Heisenberg network of six spins with a uniform cavity mode

With Pauli matrices X, Y, Z, and no cut-off on the quanta, whose energy is the unit,
H = h + a†a + gV(a + a†), g = 0.4,
h = X₁ + X₂ + X₃ + X₄ + X₅ + X₆ + 0.25(X₁X₂ + Y₁Y₂ + Z₁Z₂ + X₁X₆ + Y₁Y₆ + Z₁Z₆ + X₂X₃ + Y₂Y₃ + Z₂Z₃ + X₂X₄ + Y₂Y₄ + Z₂Z₄ + X₂X₅ + Y₂Y₅ + Z₂Z₅ + X₂X₆ + Y₂Y₆ + Z₂Z₆ + X₃X₄ + Y₃Y₄ + Z₃Z₄ + X₃X₅ + Y₃Y₅ + Z₃Z₅ + X₄X₅ + Y₄Y₅ + Z₄Z₅),
V = Z₁ + Z₂ + Z₃ + Z₄ + Z₅ + Z₆.
Enclose the lowest energy E.

Bounds, which may include a small safety margin, are rounded outwards (lower ones down, upper ones up). Gaps come from the printed numbers.

h has the lowest level −4.750. With |A|² = A†A, dropping |a + gV|² leaves h − 0.16V² ≥ −5.605, where
V² = 6 + 2(Z₁Z₂ + Z₁Z₃ + Z₁Z₄ + Z₁Z₅ + Z₁Z₆ + Z₂Z₃ + Z₂Z₄ + Z₂Z₅ + Z₂Z₆ + Z₃Z₄ + Z₃Z₅ + Z₃Z₆ + Z₄Z₅ + Z₄Z₆ + Z₅Z₆).
The bound ignores the commutators
C = [h, V] = −2i(Y₁ + Y₂ + Y₃ + Y₄ + Y₅ + Y₆),
D = [V, C] = −4(X₁ + X₂ + X₃ + X₄ + X₅ + X₆),
C†C = 24 + 8(Y₁Y₂ + Y₁Y₃ + Y₁Y₄ + Y₁Y₅ + Y₁Y₆ + Y₂Y₃ + Y₂Y₄ + Y₂Y₅ + Y₂Y₆ + Y₃Y₄ + Y₃Y₅ + Y₃Y₆ + Y₄Y₅ + Y₄Y₆ + Y₅Y₆).

Eigenstates have ⟨[H, Va]⟩ = ⟨(C − V)a − gV²⟩ = 0. Adding cg times this and its adjoint turns the square into |a + g(1 − c)V − gcC|², and leaves h − g²[(1 + c²)V² − c(1 − c)D + c²C†C]. Its lowest level, a lower bound on E for any c, is at least −5.499 at c = 0.05, −5.417 at 0.1, −5.373 at 0.15, −5.399 at 0.2 and −5.486 at 0.25 (near the best of eleven values tried, 30 ms in all). For c = 0.15 the operator is
h − 0.1636V² + 0.0204D − 0.0036C†C = −1.068 + 0.9184(X₁ + X₂ + X₃ + X₄ + X₅ + X₆) + 0.25(X₁X₂ + X₁X₆ + X₂X₃ + X₂X₄ + X₂X₅ + X₂X₆ + X₃X₄ + X₃X₅ + X₄X₅) + 0.2212(Y₁Y₂ + Y₁Y₆ + Y₂Y₃ + Y₂Y₄ + Y₂Y₅ + Y₂Y₆ + Y₃Y₄ + Y₃Y₅ + Y₄Y₅) − 0.0772(Z₁Z₂ + Z₁Z₆ + Z₂Z₃ + Z₂Z₄ + Z₂Z₅ + Z₂Z₆ + Z₃Z₄ + Z₃Z₅ + Z₄Z₅) − 0.0288(Y₁Y₃ + Y₁Y₄ + Y₁Y₅ + Y₃Y₆ + Y₄Y₆ + Y₅Y₆) − 0.3272(Z₁Z₃ + Z₁Z₄ + Z₁Z₅ + Z₃Z₆ + Z₄Z₆ + Z₅Z₆).

The adiabatic bound works with the coordinate q = (a + a†)/2 instead. The zero-point energy of an oscillator of frequency κ gives a†a ≥ (1 − κ²)q² − (1 − κ)/2, and what is left can be minimized at each q. The lowest level of h + 0.8qV is concave in q, so it lies above its chords, and its slope is at most 4.8 in size. At q = 0, ±0.4, …, ±2.8 it is at least −4.751, −4.95, −5.5, −6.295, −7.496, −9.071, −10.739, −12.469. With κ = 0.05 the worst piece is −0.731 − 4.17q + 0.9975q² − 0.475, at q ≈ 2.090, so E ≥ −5.565. A finer and wider grid gives −5.559 at κ = 0.05, and a coherent state at q = 2 gives E ≤ −5.070.

Ritz gives −4.964 with 1 quantum, −5.045 with 2, −5.105 with 4, −5.117 with 8 and −5.140464 with 16. From below, E ≥ x if every 64×64 pivot Fₙ = h + n − x − (n + 1)g²VFₙ₊₁⁻¹V is positive, where a completed square shows Fₙ ≥ n/2 for large n. With that and Ritz at 32 quanta, E is in [−5.1405271, −5.1405270] (0.2 s). Relative to the shift from h's level (≈ 0.391) the gaps are 119% (square), 59% (commutator) and 107% (adiabatic).

uncertified means | h | V² | D | C†C
lowest level at c = 0 | −4.47 | 7.12 | 14.86 | 7.99
at c = 0.15 | −1.66 | 24.40 | 15.64 | 11.18
Ritz state, with ⟨a†a⟩ ≈ 4.0 | −1.04 | 26.71 | 13.18 | 23.75

As g varies, with the lower bounds on the left:
g | square | commutator (c) | adiabatic (κ) | E | coherent state
0.1 | −4.791 | −4.773 (0.2) | −4.772 (0.96) | [−4.764, −4.763] | −4.749
0.2 | −4.921 | −4.848 (0.25) | −4.841 (0.82) | [−4.809, −4.808] | −4.749
0.3 | −5.169 | −4.999 (0.25) | −4.978 (0.55) | [−4.902, −4.901] | −4.749
0.4 | −5.605 | −5.373 (0.15) | −5.559 (0.05) | [−5.141, −5.140] | −5.070
0.6 | −11.555 | −11.492 (0.05) | −11.905 (0) | [−11.418, −11.417] | −11.404
0.8 | −21.260 | −21.227 (0.03) | −21.681 (0) | [−21.185, −21.184] | −21.180